Random pinning in a harmonic square–octagon lattice: the zero-point energy

Atoms of mass 1 on the infinite square–octagon lattice (the 4.8.8 tiling, whose squares are joined by link bonds) have one displacement x each. A site has 2 square bonds and 1 link bond. A bond costs ½K(x_i − x_j)², with K = 2 (square) and 1 (link), and each site has a tether 4x². Independently, with probability 1/3, each tether is removed.
Bound the quantum ground-state energy per atom, e, with ħ = 1.

Bounds and ranges, including those in percent, are rounded outwards (lower ends down, upper ends up). Gaps and other percentages come from the printed bounds.

Let ξ = 1 or 0 be the factor on a tether's stiffness, so that ξ_k = ⟨ξᵏ⟩ = 2/3 for every k ≥ 1. With D the force-constant matrix in mass-weighted coordinates, e = ½ tr √D per atom. This is 1.790352 to 1.790353 if every ξ = 1, and 1.044615 to 1.044667 if every ξ = 0. It is jointly concave in the ξ's and, as a trace norm, jointly convex in their square roots. By Jensen's inequality, the uniform crystal with ξ = 2/3 gives e ≤ 1.590, and that with ξ = 4/9 = ⟨√ξ⟩² gives e ≥ 1.438. Raising one ξ lowers D^(−1/2), and with it the slope of e in any other, so e is also concave in the probability. Two pure domains thus give e ≥ 2/3 × 1.790352 + 1/3 × 1.044615 ≥ 1.541.

At most μ₀ = 1 mode per atom can have ω > 0. The moments μ_k = tr Dᵏ per atom are sums over closed walks on the atoms. Staying has the weight (5 + 8ξ)/m, and stepping along a bond −K/m. Using one tether j times brings a factor ξ_j:
μ₁ = 5 + 8ξ₁ = 31/3
μ₂ = 34 + 80ξ₁ + 64ξ₂ = 130
μ₃ = 260 + 816ξ₁ + 960ξ₂ + 512ξ₃ = 5356/3
μ₄ = 2136 + 8320ξ₁ + 11904ξ₂ + 1152ξ₁² + 10240ξ₃ + 4096ξ₄ = 25688

Now 2e sums ω over the modes, and μ_k sums ω²ᵏ. By Hölder's inequality, e ≤ ½√(μ₀μ₁) ≤ 1.6073 and e ≥ ½√(μ₁³/μ₂) ≥ 1.4566. Polynomials that are nonnegative for ω ≥ 0 and have no odd power beyond ω, summed over the modes, do better:
(ω − 2)²(ω − 4)²(ω² + 12ω + 44) = ω⁶ − 48ω⁴ + 1200ω² − 3456ω + 2816 ≥ 0, so 6912e ≤ 2816μ₀ + 1200μ₁ − 48μ₂ + μ₃, or e ≤ 1.5570.
ω(ω − 3)²(ω − 4)²(61ω³ + 854ω² + 4309ω + 8232) = 61ω⁸ − 3194ω⁶ + 64621ω⁴ − 762480ω² + 1185408ω ≥ 0, so 2370816e ≥ 762480μ₁ − 64621μ₂ + 3194μ₃ − 61μ₄, or e ≥ 1.5242.

Such polynomials with n double roots need the moments up to μ_2n, and the best roots are Gauss nodes. The moments are exact, from an expansion in the fluctuations of ξ with the listed number of terms.
n | μ_2n/μ_(2n−1) | terms | e ≥ | e ≤ | gap/upper bound | seconds from n − 1 to n
2 | 14.4 | 16 | 1.5296 | 1.5554 | 1.7% | 0.001
3 | 15.2 | 46 | 1.5457 | 1.5514 | 0.37% | 0.001
4 | 15.7 | 123 | 1.54891 | 1.55068 | 0.11% | 0.002
5 | 16.0 | 317 | 1.54991 | 1.55052 | 0.039% | 0.003
6 | 16.3 | 800 | 1.550257 | 1.550478 | 0.014% | 0.004
8 | 16.6 | 4885 | 1.550418 | 1.550460 | 0.0027% | 0.02
10 | 16.8 | 28854 | 1.550448 | 1.550457 | 0.00058% | 0.1
In all, 1.550448 ≤ e ≤ 1.550457.

The random mixture lies 0.561% to 0.564% above two pure domains. At other probabilities, with n = 14:
probability | μ₁ | μ₂ | e ≥ | e ≤ | excess over domains
0.1 | 12.2 | 163.6 | 1.718972 | 1.718973 | 0.185% to 0.187%
0.25 | 11 | 142 | 1.610983 | 1.610984 | 0.439% to 0.441%
0.5 | 9 | 106 | 1.428071 | 1.428074 | 0.745% to 0.748%
0.75 | 7 | 70 | 1.240292 | 1.240315 | 0.747% to 0.753%
0.9 | 5.8 | 48.4 | 1.124176 | 1.124307 | 0.44% to 0.46%